A two-dimensional donor in a quarter disc: local-energy bounds

In effective atomic units, H = −½∇² − 2/r acts in the 2D continuum region r < 1.5, 0 < φ < π/2, with ψ = 0 at r = 1.5 and ψ = 0 on the flat part of the boundary. Bound E, the lowest level with the angular factor sin 2φ, from both sides. Levels are counted within that sector.

Bounds, including intermediate ones, are rounded outwards (lower ones down, upper ones up). Gaps and shortfalls come from the printed numbers.

Removing the wall at r = 1.5 lowers every level, to the Coulomb level n = 2 + 1/2 = 5/2, so E ≥ −2²/(2·2.5²) = −0.3200. A share 0.23 of the kinetic energy holds −2/r above its level n = 5/2, −0.32/0.23. The other 0.77 sees the empty cavity, whose lowest level exceeds 5.861, so E ≥ 0.77·5.861 − 0.32/0.23 ≥ 3.121. The tangent 2/r ≤ (7/8)/r² + 8/7 turns the empty cavity's Bessel order 2 into 3/2. That function's first positive zero exceeds 4.493, so E ≥ 4.493²/4.5 − 8/7 ≥ 3.343.

The angular factor is an eigenfunction of the angular Laplacian with eigenvalue −4. Put r = 1.5x and write the radial function as r² f(x). On 0 < x < 1,
  Hf = [−2x f″ − 10f′ − 12f]/(9x).
The boundary condition is f(1) = 0. If f > 0 inside, E lies between the extremes of the local energy e = Hf/f (Barta). For e to stay finite, f needs f′(0) = −(6/5)f(0) (the cusp) and f″(1) = −5f′(1).

For f = a₀ + a₁x + a₂x² + a₃x³ that means 6a₀ + 5a₁ = 0, a₀ + a₁ + a₂ + a₃ = 0 and 5a₁ + 12a₂ + 21a₃ = 0, so f = 5 − 6x − x² + 2x³ = (1 − x)(5 − x − 2x²). Then e = (32 + 8x)/(15 − 3x − 6x²), which is least at x = 0 and greatest at x = 1, so 32/15 ≤ E ≤ 20/3.

Degree 4 allows:
  f = (1 − x)(20 − 4x − 19x² + 9x³) = 20 − 24x − 15x² + 28x³ − 9x⁴,
  f′ = −24 − 30x + 84x² − 36x³,
  f″ = −30 + 168x − 108x²,
  9x·Hf = 648x − 996x² + 240x³ + 108x⁴,
  e = (216 − 116x − 36x²)/(60 − 12x − 57x² + 27x³).
Expand both polynomials in x^j(1 − x)^(3 − j):
j | numerator | denominator | ratio
0 | 216 | 60 | 3.600
1 | 532 | 168 | 3.167
2 | 380 | 99 | 3.838
3 | 64 | 18 | 3.556
The denominators are positive, so f has no other zero and e is a weighted mean of the ratios. Rows 1 and 2, rounded outwards, prove 3.166 ≤ E ≤ 3.839. Subdivision sharpens that to 3.421 ≤ E ≤ 3.631, with e least near x = 0.33.

Degree 8 does better:
  f = (1 − x)(130 − 26x − 119x² + 25x³ + 43x⁴ − 9x⁵ − 9x⁶ + 3x⁷) = 130 − 156x − 93x² + 144x³ + 18x⁴ − 52x⁵ + 12x⁷ − 3x⁸,
  f′ = −156 − 186x + 432x² + 72x³ − 260x⁴ + 84x⁶ − 24x⁷,
  f″ = −186 + 864x + 216x² − 1040x³ + 504x⁵ − 168x⁶,
  9x·Hf = 4104x − 4932x² − 2880x³ + 4464x⁴ + 624x⁵ − 1848x⁶ + 432x⁷ + 36x⁸,
  e = (1368 − 276x − 1236x² + 252x³ + 460x⁴ − 156x⁵ − 12x⁶)/(390 − 78x − 357x² + 75x³ + 129x⁴ − 27x⁵ − 27x⁶ + 9x⁷).
Expand both polynomials in x^j(1 − x)^(7 − j):
j | numerator | denominator | ratio
0 | 1368 | 390 | 3.50769
1 | 9300 | 2652 | 3.50679
2 | 25836 | 7365 | 3.50794
3 | 37812 | 10770 | 3.51086
4 | 31468 | 8949 | 3.51637
5 | 14964 | 4260 | 3.51268
6 | 3804 | 1083 | 3.51247
7 | 400 | 114 | 3.50877
Rows 1 and 4, rounded outwards, prove 3.50678 ≤ E ≤ 3.51638. Subdivision sharpens that to 3.50744 ≤ E ≤ 3.51299, with e least near x = 0.08.

The next level in the sector is Δ ≈ 9.30 higher. Polynomials fitted to flatten e about a numerical solution's energy, checked exactly, give:
degree | lower | upper | gap/Δ | seconds
5 | 3.43 | 3.60 | 0.018 | 0.008
7 | 3.5103 | 3.5135 | 3.4e-4 | 0.01
9 | 3.511921 | 3.511953 | 3.4e-6 | 0.02
11 | 3.51193671 | 3.51193693 | 2.4e-8 | 0.02

At E ≈ 3.512 the eigenfunction's series begins 1 − 1.2x − 0.717x² + 1.11x³ + 0.146x⁴ − 0.409x⁵, and f/130 begins 1 − 1.2x − 0.715x² + 1.11x³ + 0.138x⁴ − 0.4x⁵. The printed f of degree 8 has ⟨r⟩ ≈ 0.9011, against 0.9011 for the eigenfunction (both uncertified). Its bounds are 6.0e-4 Δ apart, while its mean energy is only 1.2e-8 Δ above E (from unrounded values). The comparison bounds fall short of the best upper bound by 0.41 Δ (free atom), 0.042 Δ (shared kinetic energy) and 0.018 Δ (inverse-square tangent).

Local-energy bounds on the same level with ∂ψ/∂r = −σψ at r = 1.5:
σ | lower | upper
0 | 0.3192 | 0.3193
0.7 | 0.9519 | 0.9520
7 | 2.7341 | 2.7342
∞ (ψ = 0) | 3.5119 | 3.5120